What does it cost to align the spins of Hg²⁺?

The mercury ion Hg²⁺ has 78 electrons and a fixed nucleus, with H = Σᵢ(−½∇ᵢ² − 80/rᵢ) + W (continuum, nonrelativistic, atomic units), where W sums 1/rᵢⱼ over 3003 pairs. Bound the lowest energy E(S) at total spin S = 0, 6, 12, 18, 23, 29, 34, 38 and 39, and compare it with the ground state's, E₀.

Bounds, including those on the percentage cost of full polarization, are rounded outwards (lower ones down, upper ones up). Gaps and percentages come from the printed numbers.

The Hartree–Fock determinant [Xe] 4f¹⁴ 5d¹⁰ ¹S gives E₀ ≤ −18408. A multiplet of spin S or more has a component with 39 + S electrons up and 39 − S down, which fill levels separately. Without W, shell n holds n² of each at −3200/n²:

S | up, by shell | down, by shell | Σ 1/(2n²) | E(S) ≥
0 | 1 + 4 + 9 + 16 + 9 | 1 + 4 + 9 + 16 + 9 | 109/25 | −27904
6 | 1 + 4 + 9 + 16 + 15 | 1 + 4 + 9 + 16 + 3 | 109/25 | −27904
12 | 1 + 4 + 9 + 16 + 21 | 1 + 4 + 9 + 13 | 3461/800 | −27688
18 | 1 + 4 + 9 + 16 + 25 + 2 | 1 + 4 + 9 + 7 | 1223/288 | −27178
23 | 1 + 4 + 9 + 16 + 25 + 7 | 1 + 4 + 9 + 2 | 599/144 | −26623
29 | 1 + 4 + 9 + 16 + 25 + 13 | 1 + 4 + 5 | 95/24 | −25334
34 | 1 + 4 + 9 + 16 + 25 + 18 | 1 + 4 | 15/4 | −24000
38 | 1 + 4 + 9 + 16 + 25 + 22 | 1 | 119/36 | −21156
39 | 1 + 4 + 9 + 16 + 25 + 23 | 0 | 203/72 | −18045

This already excludes S = 39 for the ground state. Smearing the 78 electrons to Gaussians of width s lowers their repulsion, and their difference from a screening charge (charges q shaped like exp(−r²/a²)) has a positive Coulomb energy. Dropping that square gives Onsager's inequality W ≥ Σᵢu(rᵢ) − D, with u(r) = maxₛ[Σq erf(r/√(a² + s²))/r − 1/(√(2π)s)] and D = ΣΣqq′/√(π(a² + a′²)). That leaves independent electrons, whose lowest levels we add up. In −½∇² − 80/r + u with no condition on the spin, (q, a) = (3.8, 0.027), (15.4, 0.1), (34.3, 0.32), (23.8, 0.91) gives D ≤ 7266.61 and, per electron, the lower bounds 1s² −2784.97, 2s² −471.33, 2p⁶ −455.08, 3s² −113.31, 3p⁶ −105.26, 3d¹⁰ −89.79, 4s² −25.70, 4p⁶ −22.12, 4d¹⁰ −15.42, 4f¹⁴ −6.35, 5s² −4.92, 5p⁶ −3.71, 5d¹⁰ −1.76, so E₀ ≥ −11476.08 − 7266.61 ≥ −18743.

Refitting the screening for each S, and taking a determinant of that spin, brackets each excitation energy:

S | determinant | E(S) ≤ | E(S) ≥ | E(S) − E₀
0 | [Xe] 4f¹⁴ 5d¹⁰ | −18408 | −18743 | 0 to 335
6 | [Kr] 4d¹⁰ 4f¹⁴ 5s² 5p⁵ 5d⁵ 6s 6p³ 6d² | −18400 | −18734 | 0 to 343
12 | [Kr] 4d¹⁰ 4f¹¹ 5s 5p³ 5d⁵ 5f⁷ 6s 6p³ 6d | −18367 | −18694 | 0 to 376
18 | [Kr] 4d⁸ 4f⁷ 5s 5p³ 5d⁵ 5f⁷ 6s 6p³ 6d⁵ 7s 7p | −18288 | −18603 | 0 to 455
23 | [Ar] 3d¹⁰ 4s² 4p⁴ 4d⁵ 4f⁷ 5s 5p³ 5d⁵ 5f⁷ 5g³ 6s 6p³ 6d⁵ 7s 7p³ | −18157 | −18460 | 0 to 586
29 | [Ar] 3d⁶ 4s 4p³ 4d⁵ 4f⁷ 5s 5p³ 5d⁵ 5f⁷ 5g⁹ 6s 6p³ 6d⁵ 7s 7p³ | −17656 | −17933 | 475 to 1087
34 | [Ne] 3s 3p³ 3d⁵ 4s 4p³ 4d⁵ 4f⁷ 5s 5p³ 5d⁵ 5f⁷ 5g⁹ 6s 6p³ 6d⁵ 6f⁵ 7s 7p³ | −17001 | −17245 | 1163 to 1742
38 | 1s² 2s 2p³ 3s 3p³ 3d⁵ 4s 4p³ 4d⁵ 4f⁷ 5s 5p³ 5d⁵ 5f⁷ 5g⁹ 6s 6p³ 6d⁵ 6f⁷ 7s 7p³ 7d² | −14935 | −15124 | 3284 to 3808
39 | 1s 2s 2p³ 3s 3p³ 3d⁵ 4s 4p³ 4d⁵ 4f⁷ 5s 5p³ 5d⁵ 5f⁷ 5g⁹ 6s 6p³ 6d⁵ 6f⁷ 7s 7p³ 7d³ | −12052 | −12210 | 6198 to 6691

Here are the certificates for four of these rows. For S = 23, (q, a) = (4.2, 0.028), (16.8, 0.11), (25.2, 0.31), (29.2, 1.1) and D ≤ 6291.84 (the unrounded sum of self-energies near 251, 1024, 817, 309 and cross terms near 701, 384, 126, 1452, 501, 727). For S = 29, (q, a) = (3.8, 0.027), (12.7, 0.095), (24.6, 0.29), (34.2, 0.99) and D ≤ 5824.37 (the unrounded sum of self-energies near 213, 677, 832, 471 and cross terms near 551, 362, 148, 1155, 493, 920). For S = 38, (q, a) = (3.5, 0.028), (13, 0.13), (31.7, 0.43), (28.4, 1.3) and D ≤ 4731.76 (the unrounded sum of self-energies near 175, 519, 932, 248 and cross terms near 386, 291, 86.3, 1035, 319, 742). For S = 39, (q, a) = (4, 0.043), (15, 0.16), (31.9, 0.48), (25.9, 1.4) and D ≤ 4545.39 (the unrounded sum of self-energies near 148, 561, 846, 191 and cross terms near 409, 299, 83.5, 1067, 311, 630). Lower bounds on the filled levels:

subshell | S = 23 | S = 29 | S = 38 | S = 39
1s | 1↑ 1↓ −2804.48 | 1↑ 1↓ −2823.44 | 1↑ 1↓ −2897.36 | 1↑ −2930.16
2s | 1↑ 1↓ −490.64 | 1↑ 1↓ −507.43 | 1↑ −557.32 | 1↑ −568.45
2p | 3↑ 3↓ −474.58 | 3↑ 3↓ −491.85 | 3↑ −546.46 | 3↑ −559.97
3s | 1↑ 1↓ −130.76 | 1↑ 1↓ −141.63 | 1↑ −166.81 | 1↑ −170.71
3p | 3↑ 3↓ −122.80 | 3↑ 3↓ −134.22 | 3↑ −161.22 | 3↑ −165.74
3d | 5↑ 5↓ −107.67 | 5↑ 1↓ −120.49 | 5↑ −151.21 | 5↑ −156.03
4s | 1↑ 1↓ −39.44 | 1↑ −43.82 | 1↑ −54.71 | 1↑ −56.34
4p | 3↑ 1↓ −35.86 | 3↑ −40.35 | 3↑ −51.76 | 3↑ −53.55
4d | 5↑ −29.24 | 5↑ −33.99 | 5↑ −46.35 | 5↑ −48.09
4f | 7↑ −20.43 | 7↑ −25.68 | 7↑ −38.69 | 7↑ −40.19
5s | 1↑ −11.99 | 1↑ −13.08 | 1↑ −17.23 | 1↑ −17.84
5p | 3↑ −10.45 | 3↑ −11.51 | 3↑ −15.72 | 3↑ −16.38
5d | 5↑ −7.70 | 5↑ −8.70 | 5↑ −12.93 | 5↑ −13.54
5f | 7↑ −4.30 | 7↑ −5.17 | 7↑ −9.02 | 7↑ −9.55
5g | 3↑ −1.19 | 9↑ −1.44 | 9↑ −4.22 | 9↑ −4.65
6s | 1↑ −3.47 | 1↑ −3.60 | 1↑ −4.91 | 1↑ −5.18
6p | 3↑ −2.91 | 3↑ −3.03 | 3↑ −4.24 | 3↑ −4.51
6d | 5↑ −2.00 | 5↑ −2.10 | 5↑ −3.04 | 5↑ −3.28
6f | empty | empty | 7↑ −1.54 | 7↑ −1.70
7s | 1↑ −1.46 | 1↑ −1.52 | 1↑ −1.49 | 1↑ −1.53
7p | 3↑ −1.28 | 3↑ −1.34 | 3↑ −1.28 | 3↑ −1.30
7d | empty | empty | 2↑ −0.93 | 3↑ −0.93

So E(23) ≥ −12167.28 − 6291.84 ≥ −18460, E(29) ≥ −12107.93 − 5824.37 ≥ −17933, E(38) ≥ −10391.47 − 4731.76 ≥ −15124 and E(39) ≥ −7663.98 − 4545.39 ≥ −12210. As −17933 > −18408, every ground state of Hg²⁺ has S ≤ 28. S = 23 is not excluded: its determinant is 251 above the best one, but its gap is 303. Between neighbouring rows the bounds prove E(23) < E(29), E(29) < E(34), E(34) < E(38) and E(38) < E(39).

Each gap, split by evaluating the steps in the determinant, against its exchange energy X (uncertified):

S | gap | smearing loss | dropped square | the rest | X | gap/X
0 | 335 | 145 | 187 | 3 | 345 | 0.97
6 | 334 | 144 | 186 | 4 | 343 | 0.97
12 | 327 | 141 | 182 | 4 | 342 | 0.96
18 | 315 | 135 | 177 | 3 | 336 | 0.94
23 | 303 | 129 | 171 | 3 | 333 | 0.91
29 | 277 | 117 | 157 | 3 | 322 | 0.86
34 | 244 | 101 | 141 | 2 | 315 | 0.77
38 | 189 | 76 | 111 | 2 | 292 | 0.65
39 | 158 | 57 | 99 | 2 | 272 | 0.58

From S = 0 to 39 the antiparallel pairs, which no Fermi hole keeps apart, go from 1521 to 0, and the smearing loss from 42% to 21% of X. Full polarization costs between 33.6% and 35.7% of the total binding energy.